Mean-field theory and entanglement in the transverse-field Ising model on a graph of five sites and eight bonds

Each site has a spin ½ with Pauli matrices X, Y, Z, and a string is a product of these. Is the lowest energy of a product of single-site states also a lower bound on the lowest eigenvalue E₀?
  (a) H = 3Z₁Z₂ + 3Z₁Z₃ + 3Z₂Z₃ + Z₂Z₄ + Z₂Z₅ + Z₃Z₄ + Z₃Z₅ + Z₄Z₅ − 2X₁ − 2X₂ − 2X₃ − 5X₄ − 5X₅
  (b) H = Z₁Z₂ + Z₁Z₃ + Z₂Z₃ + Z₂Z₄ + Z₂Z₅ + Z₃Z₄ + Z₃Z₅ + Z₄Z₅ − 2X₁ − 2X₂ − 2X₃ − 2X₄ − 2X₅

Bounds are rounded outwards (lower ones down, upper ones up). Percentages come from the rounded numbers as printed.

(a) Such a product, with Bloch vectors (xᵢ, yᵢ, zᵢ), has the energy E = 3z₁z₂ + 3z₁z₃ + 3z₂z₃ + z₂z₄ + z₂z₅ + z₃z₄ + z₃z₅ + z₄z₅ − 2x₁ − 2x₂ − 2x₃ − 5x₄ − 5x₅. Each vector has length at most 1, so with one Lagrange multiplier for each site,
  L = 4(x₁² + z₁²) + 3(x₂² + z₂²) + 3(x₃² + z₃²) + 6(x₄² + z₄²) + 6(x₅² + z₅²) ≤ 22,
and completing the squares gives
  2E + L + 12 = (2x₁ − 1)² + (1/3)(3x₂ − 2)² + (1/3)(3x₃ − 2)² + (1/6)(6x₄ − 5)² + (1/6)(6x₅ − 5)² + (1/4)(4z₁ + 3z₂ + 3z₃)² + (1/12)(3z₂ + 3z₃ + 4z₄ + 4z₅)² + (1/42)(14z₄ − z₅)² + (65/14)z₅².
So every product of single-site states, and every mixture of them, has E ≥ −(22 + 12)/2 = −17.

Now allow entanglement, and take these blocks side by side (unnormalized, with Z = 1 on ↑):
  |↑↑↑⟩ + 3|↑↑↓⟩ + 3|↑↓↑⟩ + 3|↑↓↓⟩ + 3|↓↑↑⟩ + 3|↓↑↓⟩ + 3|↓↓↑⟩ + |↓↓↓⟩ on sites 1, 2 and 3, with ⟨X₁⟩ = ⟨X₂⟩ = ⟨X₃⟩ = 6/7, ⟨Z₂⟩ = ⟨Z₃⟩ = 0, ⟨Z₁Z₂⟩ = ⟨Z₁Z₃⟩ = ⟨Z₂Z₃⟩ = −2/7
  |↑↑⟩ + |↑↓⟩ + |↓↑⟩ + |↓↓⟩ on sites 4 and 5, with ⟨X₄⟩ = ⟨X₅⟩ = 1, ⟨Z₄⟩ = ⟨Z₅⟩ = ⟨Z₄Z₅⟩ = 0
A term's mean is the product of its parts' means in the blocks. This gives ⟨H⟩ = 3·(−2/7) + 3·(−2/7) + 3·(−2/7) − 2·(6/7) − 2·(6/7) − 2·(6/7) − 5 − 5 = −124/7 ≤ −17.7142. That is 4.2% deeper than the bound on products. So mean-field theory gives no lower bound, and every ground state is entangled.

On any set of mutually anticommuting strings P, Σ⟨P⟩² ≤ 1, because the operator Σ⟨P⟩P has the mean Σ⟨P⟩² and squares to that same number. These inequalities can be added with weights. The weighted sets
  3 × {Z₁Z₂, X₁}
  3 × {Z₁Z₃, X₃}
  3 × {Z₂Z₃, X₂}
  2 × {Z₂Z₄, X₄}
  2 × {Z₃Z₄, X₄}
  2 × {Z₂Z₅, X₅}
  2 × {Z₃Z₅, X₅}
  1 × {Z₄Z₅, X₄}
  1 × {Z₄Z₅, X₅}
add up to 3⟨Z₁Z₂⟩² + 3⟨Z₁Z₃⟩² + 3⟨Z₂Z₃⟩² + 2⟨Z₂Z₄⟩² + 2⟨Z₂Z₅⟩² + 2⟨Z₃Z₄⟩² + 2⟨Z₃Z₅⟩² + 2⟨Z₄Z₅⟩² + 3⟨X₁⟩² + 3⟨X₂⟩² + 3⟨X₃⟩² + 5⟨X₄⟩² + 5⟨X₅⟩² ≤ 19. By Cauchy–Schwarz, with each squared coupling divided by its coefficient in that sum,
  ⟨H⟩² ≤ 19·(9/3 + 9/3 + 9/3 + 1/2 + 1/2 + 1/2 + 1/2 + 1/2 + 4/3 + 4/3 + 4/3 + 25/5 + 25/5) = 969/2,
so all states have ⟨H⟩ ≥ −√1938/2 ≥ −22.0114.

Hence −22.0114 ≤ E₀ ≤ −17.7142, a gap of 24% of the trial energy's depth below the spectrum's mean (at 0). Numerically (uncertified) E₀ ≈ −17.9458, so the lower bound has 95% of the slack.

(b) Here E = z₁z₂ + z₁z₃ + z₂z₃ + z₂z₄ + z₂z₅ + z₃z₄ + z₃z₅ + z₄z₅ − 2x₁ − 2x₂ − 2x₃ − 2x₄ − 2x₅. With
  L = 2(x₁² + z₁²) + 2(x₂² + z₂²) + 2(x₃² + z₃²) + 2(x₄² + z₄²) + 2(x₅² + z₅²) ≤ 10,
we have
  2E + L + 10 = 2(x₁ − 1)² + 2(x₂ − 1)² + 2(x₃ − 1)² + 2(x₄ − 1)² + 2(x₅ − 1)² + (1/2)(2z₁ + z₂ + z₃)² + (1/2)(z₂ + z₃ + 2z₄ + z₅)² + (1/4)(2z₂ + z₅)² + (1/4)(2z₃ + z₅)² + z₅².
So every product of single-site states has E ≥ −(10 + 10)/2 = −10.

Now allow entanglement, and start from the state with X₁ = X₂ = X₃ = X₄ = X₅ = 1. With c = cos θ and s = sin θ, U = exp(iθG/2) has U†PU = cP + i·sPG if P anticommutes with G. Apply U in turn for
  G = Y₂Z₅, c₁ = 24/25, s₁ = −7/25
  G = Y₁Z₂, c₂ = 24/25, s₂ = −7/25
  G = Z₃Y₄, c₃ = 24/25, s₃ = −7/25
  G = Y₁Z₃, c₄ = 24/25, s₄ = −7/25
Only products of the fixed strings have nonzero means in the starting state, so ⟨Z₁Z₂⟩ = s₂c₄ = −168/625, ⟨Z₁Z₃⟩ = c₂s₄ = −168/625, ⟨Z₂Z₃⟩ = ⟨Z₂Z₄⟩ = ⟨Z₃Z₅⟩ = ⟨Z₄Z₅⟩ = 0, ⟨Z₂Z₅⟩ = s₁ = −7/25, ⟨Z₃Z₄⟩ = s₃ = −7/25, ⟨X₁⟩ = c₂c₄ = 576/625, ⟨X₂⟩ = c₁c₂ = 576/625, ⟨X₃⟩ = c₃c₄ = 576/625, ⟨X₄⟩ = c₃ = 24/25, ⟨X₅⟩ = c₁ = 24/25. This gives ⟨H⟩ = −168/625 − 168/625 − 7/25 − 7/25 − 2·(576/625) − 2·(576/625) − 2·(576/625) − 2·(24/25) − 2·(24/25) = −10.4672. That is 4.7% deeper than the bound on products, so the ground state is entangled.

The weighted sets
  4 × {Z₁Z₂, X₁}
  1 × {Z₁Z₂, X₂}
  4 × {Z₁Z₃, X₁}
  1 × {Z₁Z₃, X₃}
  5 × {Z₂Z₃, X₂}
  2 × {Z₂Z₄, X₂}
  3 × {Z₂Z₄, X₄}
  5 × {Z₃Z₄, X₃}
  5 × {Z₂Z₅, X₅}
  2 × {Z₃Z₅, X₃}
  3 × {Z₃Z₅, X₅}
  5 × {Z₄Z₅, X₄}
add up to 5⟨Z₁Z₂⟩² + 5⟨Z₁Z₃⟩² + 5⟨Z₂Z₃⟩² + 5⟨Z₂Z₄⟩² + 5⟨Z₂Z₅⟩² + 5⟨Z₃Z₄⟩² + 5⟨Z₃Z₅⟩² + 5⟨Z₄Z₅⟩² + 8⟨X₁⟩² + 8⟨X₂⟩² + 8⟨X₃⟩² + 8⟨X₄⟩² + 8⟨X₅⟩² ≤ 40. By Cauchy–Schwarz,
  ⟨H⟩² ≤ 40·(1/5 + 1/5 + 1/5 + 1/5 + 1/5 + 1/5 + 1/5 + 1/5 + 4/8 + 4/8 + 4/8 + 4/8 + 4/8) = 164,
so all states have ⟨H⟩ ≥ −2√41 ≥ −12.8063.

Hence −12.8063 ≤ E₀ ≤ −10.4672, a gap of 22% of the trial energy's depth below the spectrum's mean (at 0). Numerically E₀ ≈ −10.7073, so the lower bound has 90% of the slack.